Sturm sequences for 15 bosons that pair into molecules

Atoms a and molecules b are bosons with a†a + 2b†b = 15, and H = Ub†²b² + δb†b + g(b†a² + h.c.). Enclose the two lowest levels E₀ and E₁ for
  (a) U = 1, δ = −1, g = 1
  (b) U = 3, δ = −1, g = 2
  (c) U = 2, δ = 4, g = 1
  (d) U = −1, δ = 1, g = 3

Bounds are rounded outwards (lower ones down, upper ones up), and square roots are rounded up. Percentages come from the rounded numbers as printed, and are rounded up.

(a) In the states with k molecules, for k = 0 to 7, H is tridiagonal, and the squared element from k to k + 1 is cₖ = g²(k + 1)(15 − 2k)(14 − 2k). The diagonal is d = (0, −1, 0, 3, 8, 15, 24, 35), and c = (210, 312, 330, 288, 210, 120, 42). With √c ≤ (14.5, 17.7, 18.2, 17, 14.5, 11, 6.5), Gershgorin gives E₀ ≥ −35.9. Gaussian elimination writes H − E as a sum of squares, weighted by the pivots q₀ = d₀ − E and qₖ₊₁ = dₖ₊₁ − E − cₖ/qₖ. By Sylvester's law of inertia, as many are negative as there are levels below E. They are exact fractions, shown rounded:
E | pivots (rounded) | levels below E
−29.2 | 29.20, 21.01, 14.35, 9.20, 5.90, 8.61, 39.26, 63.13 | 0
−29.1 | 29.10, 20.88, 14.16, 8.79, 4.35, −4.14, 82.12, 63.59 | 1
−15.3 | 15.30, 0.57, −527.77, 18.93, 8.08, 4.32, 11.50, 46.65 | 1
−15.2 | 15.20, 0.38, −796.85, 18.61, 7.73, 3.03, −0.46, 141.38 | 2
So −29.2 < E₀ < −29.1 and −15.3 < E₁ < −15.2. E₁ − E₀ is 13.9 to within 0.8%.

(b) The diagonal is d = (0, −1, 4, 15, 32, 55, 84, 119), and c = (840, 1248, 1320, 1152, 840, 480, 168). With √c ≤ (29, 35.4, 36.4, 34, 29, 22, 13), Gershgorin gives E₀ ≥ −67.8.
E | pivots (rounded) | levels below E
−54 | 54.00, 37.44, 24.67, 15.50, 11.65, 36.92, 125.00, 171.66 | 0
−53 | 53.00, 36.15, 22.48, 9.28, −39.19, 129.43, 133.29, 170.74 | 1
−24 | 24.00, −12.00, 132.00, 29.00, 16.28, 27.39, 90.48, 141.14 | 1
−23 | 23.00, −14.52, 112.94, 26.31, 11.22, 3.12, −46.72, 145.60 | 2
So −54 < E₀ < −53 and −24 < E₁ < −23. E₁ − E₀ is 30 to within 3.4%.

(c) The diagonal is d = (0, 4, 12, 24, 40, 60, 84, 112), and c = (210, 312, 330, 288, 210, 120, 42). With √c ≤ (14.5, 17.7, 18.2, 17, 14.5, 11, 6.5), Gershgorin gives E₀ ≥ −28.2.
E | pivots (rounded) | levels below E
−19.9 | 19.90, 13.35, 8.52, 5.19, 4.38, 31.97, 100.15, 131.48 | 0
−19.8 | 19.80, 13.19, 8.15, 3.32, −26.87, 87.62, 102.43, 131.39 | 1
−2.2 | 2.20, −89.25, 17.70, 7.55, 4.06, 10.49, 74.76, 113.64 | 1
−2.1 | 2.10, −93.90, 17.42, 7.16, 1.87, −50.09, 88.50, 113.63 | 2
So −19.9 < E₀ < −19.8 and −2.2 < E₁ < −2.1. E₁ − E₀ is 17.7 to within 0.6%.

(d) The diagonal is d = (0, 1, 0, −3, −8, −15, −24, −35), and c = (1890, 2808, 2970, 2592, 1890, 1080, 378). With √c ≤ (43.5, 53, 54.5, 51, 43.5, 32.9, 19.5), Gershgorin gives E₀ ≥ −108.5.
E | pivots (rounded) | levels below E
−97 | 97.00, 78.52, 61.24, 45.50, 32.03, 23.00, 26.04, 47.48 | 0
−96 | 96.00, 77.31, 59.68, 43.23, 28.05, 13.62, −7.32, 112.62 | 1
−71 | 71.00, 45.38, 9.12, −257.55, 73.06, 30.13, 11.16, 2.12 | 1
−70 | 70.00, 44.00, 6.18, −413.44, 68.27, 27.32, 6.46, −23.50 | 2
So −97 < E₀ < −96 and −71 < E₁ < −70. E₁ − E₀ is 26 to within 3.9%.